An expectation value from energy bounds for a well between two plateaus

(a) A particle on the line has H = −d²/dx² + V with V = 20 tanh⁴x − (1/4) tanh²x + (1/4) tanh x (ħ²/2m = 1). E₀ is its lowest energy. Enclose ⟨tanh²x⟩₀, the average in the eigenstate of energy E₀.
(b) As in (a), with V = 20 tanh⁴x − (1/4) tanh²x + 2 tanh x.
(c) As in (a), with V = 20 tanh⁴x − (1/4) tanh²x + 9 tanh x.

Bounds are rounded outwards (lower ones down, upper ones up). Gaps and percentages come from the rounded numbers as printed.

(a) Put t = tanh x ∈ (−1, 1), so that t′ = 1 − t² and V = 20t⁴ − t²/4 + t/4, which tends to 39/2 on the left and 20 on the right.

If H + λO ≥ e, then E₀ + λ⟨O⟩₀ ≥ e. With an upper bound on E₀, each sign of λ bounds ⟨O⟩₀ from one side. Here O = t². Take ψ = φ = sech³x, so that ψ′/φ = −3t. Averaging over the normalized φ², (n + 6)⟨tⁿ⁺¹⟩ = n⟨tⁿ⁻¹⟩, so ⟨t⟩ = 0, ⟨t²⟩ = 1/7 and ⟨t⁴⟩ = 1/21. Then
  kinetic = ⟨9t²⟩ = 9/7
  potential = ⟨20t⁴ − t²/4 + t/4⟩ = 20/21 − 1/28 = 11/12
and E₀ ≤ 9/7 + 11/12 = 185/84 < 2.203.

For real W(x), integrating ‖ψ′ + Wψ‖² by parts gives H = A†A + U, with A = d/dx + W and U = V + W′ − W². As A†A ≥ 0, H ≥ inf U, and a number lies under U if the difference can be written with no negative term.

With λ = 5, V becomes 20t⁴ + 19t²/4 + t/4. For W = 9t³/5 + 14t/5,
  W′ = −27t⁴/5 + 13t²/5 + 14/5 and W² = 81t⁶/25 + 252t⁴/25 + 196t²/25
  U = −81t⁶/25 + 113t⁴/25 − 49t²/100 + t/4 + 14/5
  U − 217/80 = (t + 1/3)²[(t − 1/3)²[(81/25)(t + 1)(1 − t) + 14/25] + 16/45] + (7/180)(t + 1/6)² ≥ 0
so H + 5O ≥ 217/80 > 2.712. Hence ⟨O⟩₀ ≥ (217/80 − 185/84)/5 = 857/8400 > 0.102.

With λ = −5, V becomes 20t⁴ − 21t²/4 + t/4. For W = 19t³/8 + 5t/4,
  W′ = −57t⁴/8 + 47t²/8 + 5/4 and W² = 361t⁶/64 + 95t⁴/16 + 25t²/16
  U = −361t⁶/64 + 111t⁴/16 − 15t²/16 + t/4 + 5/4
  U − 1477/1296 = (t + 1/3)²[(t − 1/3)²[(361/64)(t + 1)(1 − t) + 25/576] + 289/864] + (35/576)(t + 2/9)² ≥ 0
so H − 5O ≥ 1477/1296 > 1.139. Hence ⟨O⟩₀ ≤ (1477/1296 − 185/84)/(−5) = 9641/45360 < 0.213.

So 0.102 ≤ ⟨tanh²x⟩₀ ≤ 0.213, a gap of 69% of the observable's standard deviation (0.162). Numerically (uncertified) ⟨tanh²x⟩₀ ≈ 0.1475. On the same scale the lower bound misses it by 28%, and the upper by 40%.

(b) Put t = tanh x ∈ (−1, 1), so that t′ = 1 − t² and V = 20t⁴ − t²/4 + 2t, which tends to 71/4 on the left and 87/4 on the right.

Take ψ = φ = e^(−x/4) (sech x)^(11/4), so that ψ′/φ = −11t/4 − 1/4. Averaging over the normalized φ², (n + 11/2)⟨tⁿ⁺¹⟩ = n⟨tⁿ⁻¹⟩ − (1/2)⟨tⁿ⟩, so ⟨t⟩ = −1/11, ⟨t²⟩ = 23/143 and ⟨t⁴⟩ = 1/17. Then
  kinetic = ⟨121t²/16 + 11t/8 + 1/16⟩ = 253/208 − 1/8 + 1/16 = 15/13
  potential = ⟨20t⁴ − t²/4 + 2t⟩ = 20/17 − 23/572 − 2/11 = 9281/9724
and E₀ ≤ 15/13 + 9281/9724 = 1577/748 < 2.109. That decimal is used below.

With λ = 5, V becomes 20t⁴ + 19t²/4 + 2t. For W = 42t³/25 + 72t/25 + 8/25,
  W′ = −126t⁴/25 + 54t²/25 + 72/25 and W² = 1764t⁶/625 + 6048t⁴/625 + 672t³/625 + 5184t²/625 + 1152t/625 + 64/625
  U = −1764t⁶/625 + 3302t⁴/625 − 672t³/625 − 3461t²/2500 + 98t/625 + 1736/625
  U − 1321/500 = (t − 1/2)²[(t + 1/3)²[(1 − t)(1764t/625 + 2352/625) + 14861/111250] + (23409/111250)(t + 331/459)²] + 49t²/625 ≥ 0
so H + 5O ≥ 1321/500 = 2.642. Hence ⟨O⟩₀ ≥ (1321/500 − 2.109)/5 = 533/5000 > 0.106.

With λ = −5, V becomes 20t⁴ − 21t²/4 + 2t. For W = 2t³ + 17t/12 + 1/2,
  W′ = −6t⁴ + 55t²/12 + 17/12 and W² = 4t⁶ + 17t⁴/3 + 2t³ + 289t²/144 + 17t/12 + 1/4
  U = −4t⁶ + 25t⁴/3 − 2t³ − 385t²/144 + 7t/12 + 7/6
  U − 4/5 = (t + 2/5)²[(t − 7/12)²[(1 − t)(4t + 82/15) + 179/300] + (21853/216000 − 941t/13500)] + (1/4)(t + 1/6)² + (671/50000 − 977t/112500) ≥ 0
so H − 5O ≥ 4/5 = 0.8. Hence ⟨O⟩₀ ≤ (4/5 − 2.109)/(−5) = 1309/5000 < 0.262.

So 0.106 ≤ ⟨tanh²x⟩₀ ≤ 0.262, a gap of 93% of the observable's standard deviation (0.168). Numerically (uncertified) ⟨tanh²x⟩₀ ≈ 0.1561. On the same scale the lower bound misses it by 30%, and the upper by 63%.

(c) Put t = tanh x ∈ (−1, 1), so that t′ = 1 − t² and V = 20t⁴ − t²/4 + 9t, which tends to 43/4 on the left and 115/4 on the right.

Take ψ = φ = e^(−2x) (sech x)^(9/2), so that ψ′/φ = −9t/2 − 2. Averaging over the normalized φ², (n + 9)⟨tⁿ⁺¹⟩ = n⟨tⁿ⁻¹⟩ − 4⟨tⁿ⟩, so ⟨t⟩ = −4/9, ⟨t²⟩ = 5/18 and ⟨t⁴⟩ = 103/792. Then
  kinetic = ⟨81t²/4 + 18t + 4⟩ = 45/8 − 8 + 4 = 13/8
  potential = ⟨20t⁴ − t²/4 + 9t⟩ = 515/198 − 5/72 − 4 = −1163/792
and E₀ ≤ 13/8 − 1163/792 = 31/198 < 0.157.

With λ = 5, V becomes 20t⁴ + 19t²/4 + 9t. For W = −2t² + 13t/5 + 6/5,
  W′ = 4t³ − 13t²/5 − 4t + 13/5 and W² = 4t⁴ − 52t³/5 + 49t²/25 + 156t/25 + 36/25
  U = 16t⁴ + 72t³/5 + 19t²/100 − 31t/25 + 29/25
  U − 14/15 = 16(t² + 9t/20 − 1/10)² + (3/20)(t + 2/3)² ≥ 0
so H + 5O ≥ 14/15 > 0.933. Hence ⟨O⟩₀ ≥ (14/15 − 31/198)/5 = 769/4950 > 0.155.

With λ = −5, V becomes 20t⁴ − 21t²/4 + 9t. For W = 32/25 − 4t²,
  W′ = 8t³ − 8t and W² = 16t⁴ − 256t²/25 + 1024/625
  U = 4t⁴ + 8t³ + 499t²/100 + t − 1024/625
  U + 43/25 = 4t⁴ + 8t³ + 499t²/100 + t + 51/625 = 4(t² + t + 1/8)² + (1/100)(t + 1)(1 − t) + 91/10000 ≥ 0
so H − 5O ≥ −43/25 = −1.72. Hence ⟨O⟩₀ ≤ (−43/25 − 31/198)/(−5) = 9289/24750 < 0.376.

So 0.155 ≤ ⟨tanh²x⟩₀ ≤ 0.376, a gap of 99.1% of the observable's standard deviation (0.223). Numerically (uncertified) ⟨tanh²x⟩₀ ≈ 0.2722. On the same scale the lower bound misses it by 53%, and the upper by 47%.